Anisotropic two-mode Rabi model with a Kerr term: which of two sectors lies lower

A doublet (σz = ±1, σ₊ = σ₋† = |↑⟩⟨↓|) couples to untruncated oscillators a and b. In units of a's quantum,
H = a†a + 0.75b†b + 0.5σz + 0.25a†²a² + 0.25(abσ₊ + a†b†σ₋) + 0.6(a†b†σ₊ + abσ₋).
E₁ is the lowest energy among the states that H connects to |0,1,↓⟩ (no quanta in a, one in b), and E₂ the same for |1,0,↓⟩. Enclose E₂ − E₁.

Bounds are rounded outwards (lower ones down, upper ones up), and pivots are rounded down. Gaps come from the printed numbers.

First sector. abσ₊ annihilates |0,1,↓⟩, and a†b†σ₊ and a†b†σ₋ alternately generate |0,1,↓⟩, |1,2,↑⟩, |2,3,↓⟩, |3,4,↑⟩, |4,5,↓⟩, …. In this chain d(n) = ⟨n|H|n⟩ and β(n) = ⟨n−1|H|n⟩², counting sites from 0.
|2j,2j+1,↓⟩: d(2j) = 2j + 0.75(2j+1) − 0.5 + 0.25(2j)(2j−1) = j² + 3j + 0.25, β(2j) = 0.0625(2j+1)(2j).
|2j+1,2j+2,↑⟩: d(2j+1) = (2j+1) + 0.75(2j+2) + 0.5 + 0.25(2j+1)(2j) = j² + 4j + 3, β(2j+1) = 0.36(2j+2)(2j+1).
Thus d = 0.25, 3, 4.25, 8, 10.25, 15, 18.25, 24, … and β = 0, 0.72, 0.375, 4.32, 1.25, 10.8, 2.625, 20.16, ….

Second sector. abσ₊ annihilates |1,0,↓⟩, and a†b†σ₊ and a†b†σ₋ alternately generate |1,0,↓⟩, |2,1,↑⟩, |3,2,↓⟩, |4,3,↑⟩, |5,4,↓⟩, ….
|2j+1,2j,↓⟩: d(2j) = (2j+1) + 0.75(2j) − 0.5 + 0.25(2j+1)(2j) = j² + 4j + 0.5, β(2j) = 0.0625(2j+1)(2j).
|2j+2,2j+1,↑⟩: d(2j+1) = (2j+2) + 0.75(2j+1) + 0.5 + 0.25(2j+2)(2j+1) = j² + 5j + 3.75, β(2j+1) = 0.36(2j+2)(2j+1).
Thus d = 0.5, 3.75, 5.5, 9.75, 12.5, 17.75, 21.5, 27.75, … and β = 0, 0.72, 0.375, 4.32, 1.25, 10.8, 2.625, 20.16, ….

In the first sector, ψ = (20, −6, 1) has Σψ² = 437 and Σdψ² = 100 + 108 + 4.25 = 212.25, and the links subtract 2(120√0.72 + 6√0.375) ≥ 210.99, so ⟨H⟩ ≤ (212.25 − 210.99)/437 ≤ 0.003. For any weight q > 0, a link can lower the energy by at most qψ(n)² + (β/q)ψ(n−1)², by a completed square. So H ≥ diag R, with R(n) = d(n) − q(n) − β(n+1)/q(n+1) and q(0) = 0. In the second sector, q(2j) = 1.25(2j+1) and q(2j+1) = 2(2j+2) give, for n ≥ 1,
R(2j) = j² + 4j + 0.5 − 1.25(2j+1) − 0.18(2j+1) = j² + 1.14j − 0.93,
R(2j+1) = j² + 5j + 3.75 − 2(2j+2) − 0.05(2j+2) = j² + 0.9j − 0.35.
Beyond site 3, R(n) ≥ R(4) = 5.35 ≥ x = 0.286, so there the pivots of H − x, eliminated inwards by p(n) = d(n) − x − β(n+1)/p(n+1), are at least q(n). From q(4) = 6.25, rounding down:
p(3): 9.464 − 1.25/6.25 → 9.264
p(2): 5.214 − 4.32/9.264 → 4.747
p(1): 3.464 − 0.375/4.747 → 3.385
p(0): 0.214 − 0.72/3.385 → 0.001
All are positive, so E₂ ≥ 0.286 > 0.003 ≥ E₁.

Conversely, for E₂, ψ = (50, −13, 2) has Σψ² = 2673 and Σdψ² = 1250 + 633.75 + 22 = 1905.75, and the links subtract 2(650√0.72 + 26√0.375) ≥ 1134.9, so ⟨H⟩ ≤ (1905.75 − 1134.9)/2673 ≤ 0.289. For E₁, q(2j) = 2j+1 and q(2j+1) = 1.6(2j+2) give, for n ≥ 1,
R(2j) = j² + 3j + 0.25 − (2j+1) − 0.225(2j+1) = j² + 0.55j − 0.975,
R(2j+1) = j² + 4j + 3 − 1.6(2j+2) − 0.0625(2j+2) = j² + 0.675j − 0.325.
Beyond site 3, R(n) ≥ R(4) = 4.125 ≥ x = 0, and from q(4) = 5:
p(3): 8 − 1.25/5 → 7.75
p(2): 4.25 − 4.32/7.75 → 3.692
p(1): 3 − 0.375/3.692 → 2.898
p(0): 0.25 − 0.72/2.898 → 0.001
Hence 0.283 ≤ E₂ − E₁ ≤ 0.289 = 0.289.

With more digits, and the two gaps' sum relative to the splitting of about 0.286:
last site kept | E₁ | E₂ | both gaps/splitting | decided | time
1 | [−0.0004, 0.0093] | [0.2859, 0.2918] | 0.055 | yes | 8 ms
2 | [0.0011, 0.0026] | [0.28714, 0.28764] | 0.0070 | yes | 7 ms
3 | [0.001461, 0.001500] | [0.2872197, 0.2872295] | 1.7e-4 | yes | 7 ms
4 | [0.0014792, 0.0014816] | [0.28722415, 0.28722455] | 9.8e-6 | yes | 7 ms
So 0.2857425 ≤ E₂ − E₁ ≤ 0.2857454 from the last row, against 0.25 without the coupling. The last row's upper states have ⟨a†a⟩ ≈ 0.0836, ⟨b†b⟩ ≈ 1.08 and ⟨σz⟩ ≈ −0.842, against ⟨a†a⟩ ≈ 1.06, ⟨b†b⟩ ≈ 0.0612 and ⟨σz⟩ ≈ −0.882 (uncertified).

With the couplings scaled by λ:
λ | E₂ − E₁
0.25 | [0.252, 0.253]
0.5 | [0.259, 0.260]
0.75 | [0.271, 0.272]
1 | [0.285, 0.286]
1.25 | [0.303, 0.304]
1.5 | [0.324, 0.325]
2 | [0.383, 0.384]